Bounds on the charge gap of 1,2,4,5-tetramethylenebenzene in the Hubbard model

The molecule is C₁₀H₁₀, with the SMILES [CH2]C1=CC(=C)C(=C)C=C1[CH2]. Its 10 carbons, numbered in that order, have one π orbital each, and the 10 bonds are 1–2–3–4–5, 6–7, 8–9–10, 2–9, 4–6 and 6–8. The Hamiltonian is H = −t Σ hᵢⱼ + U Σ nᵢ↑nᵢ↓, where hᵢⱼ = Σσ (c†ᵢσ cⱼσ + h.c.) hops along a bond. Here t = 1 and U = 4, so energies are in units of t.

E(N) is the lowest energy of this finite lattice model with N π electrons and any spin. We bound Δ = E(11) + E(9) − 2E(10), the model's ionization energy less its electron affinity.

Bounds are rounded outwards (lower ones down, upper ones up). Differences and percentages come from the printed numbers.

The Hückel levels are ±2.3028, ±1.6180, ±1.3028, ±0.6180 and 0 (twice), so 10 free electrons leave an open shell, with two in the two orbitals at 0. The graph is bipartite, so particle–hole symmetry gives E(11) = E(9) + 4.

energy | N = 9 | N = 10 | N = 11 | second difference
free electrons | −11.6832 | −11.6832 | −11.6832 | 0.0000
least interaction energy | 0 | 0 | 4 | 4
best determinant found (upper bounds) | −5.400 | −4.590 | −1.400 | 2.380
Lanczos vector (upper bounds) | −6.546 | −5.468 | −2.546 | 1.844

The Lanczos vectors have spins 1/2, 0 and 1/2. To prove Δ > 0, lower bounds on E(9) and E(11) must add up to more than 2×(−5.468) = −10.936. For each N we minimize ⟨H⟩ over moments for which ⟨A†B⟩ is a positive semidefinite matrix and ⟨A†(Σnᵢ − N)⟩ = 0, averaging over the four permutations of the atoms that preserve H, and verify the dual solution in interval arithmetic. For N = 9 and 11 every multiplet has a member with total Sᶻ = ½, so that is fixed too. Rung 0 draws A and B from 1, cᵢσ, nᵢ, nᵢ↑nᵢ↓, cᵢ↑cᵢ↓ and the spins Sᵢ, and each later rung adds a family, all together with adjoints, spin-rotated images and i ↔ j.

rung | added | most moments | seconds | E(9) ≥ | E(10) ≥ | E(11) ≥ | Δ ≥ | Δ ≤
0 | – | 183 | 0.3 | −11.684 | −11.684 | −7.684 | −8.432 | 14.276
1 | nᵢ↓cᵢ↑ on the 10 atoms | 259 | 0.3 | −7.746 | −6.462 | −3.746 | −0.556 | 3.832
2 | Sᶻᵢcⱼ↑ + S⁻ᵢcⱼ↓ on the 10 bonds | 527 | 1.1 | −7.185 | −5.888 | −3.185 | 0.566 | 2.684
3 | Sᶻᵢcₖ↑ + S⁻ᵢcₖ↓ on the 14 pairs i, k two bonds apart | 1196 | 7.0 | −7.006 | −5.665 | −3.006 | 0.924 | 2.238
4 | c†ⱼ↓cᵢ↑cᵢ↓ on the 10 bonds | 1771 | 18 | −6.973 | −5.657 | −2.973 | 0.990 | 2.222
5 | c†c and cc on all 45 pairs (the D, Q and G conditions) | 3367 | 148 | −6.886 | −5.618 | −2.886 | 1.164 | 2.144
6 | nᵢcⱼ↑ on the 10 bonds | 3993 | 194 | −6.840 | −5.602 | −2.840 | 1.256 | 2.112

Rung 2 is the first to prove Δ > 0. By the last, 10 electrons are favoured over both 9 and 11 for every chemical potential between −5.468 + 6.840 = 1.372 and −2.840 + 5.468 = 2.628. Rung 3 shows that the determinants' 2.380 is too high. The last brackets on the three energies are 0.294, 0.134 and 0.294 wide, which makes that on Δ 0.856 wide, or 46% of the trial states' |Δ|.

Rung 4 gives these bounds when it is told less about the sector.

rung 4 with | E(9) ≥ | E(10) ≥ | E(11) ≥ | Δ ≥ | Δ ≤
no condition on Sᶻ | −6.985 | −5.657 | −2.985 | 0.966 | 2.222
only ⟨Σnᵢ⟩ = N | −6.985 | −5.657 | −2.985 | 0.966 | 2.222

These are some of the last rung's uncertified moments, with the symmetry-averaged trial states' in brackets.

moment | N = 9 | N = 10 | N = 11
⟨n₁⟩ | 0.920 (0.914) | 1.000 (1.000) | 1.080 (1.086)
⟨n₂⟩ | 0.891 (0.904) | 1.000 (1.000) | 1.109 (1.096)
⟨n₃⟩ | 0.879 (0.863) | 1.000 (1.000) | 1.121 (1.137)
Σ⟨nᵢ↑nᵢ↓⟩ | 0.656 (0.723) | 0.901 (0.920) | 1.656 (1.723)

For other values of U rung 4 gives:

U | E(9) | E(10) | E(11) | Δ ≥ | trial Δ | Δ ≤
1 | [−9.969, −9.885] | [−9.644, −9.571] | [−8.969, −8.885] | 0.204 | 0.372 | 0.518
2 | [−8.677, −8.468] | [−7.994, −7.866] | [−6.677, −6.468] | 0.378 | 0.796 | 1.052
8 | [−5.326, −4.727] | [−3.308, −3.148] | [2.674, 3.273] | 3.644 | 4.842 | 5.162
16 | [−4.176, −3.538] | [−1.717, −1.642] | [11.824, 12.462] | 10.932 | 12.208 | 12.358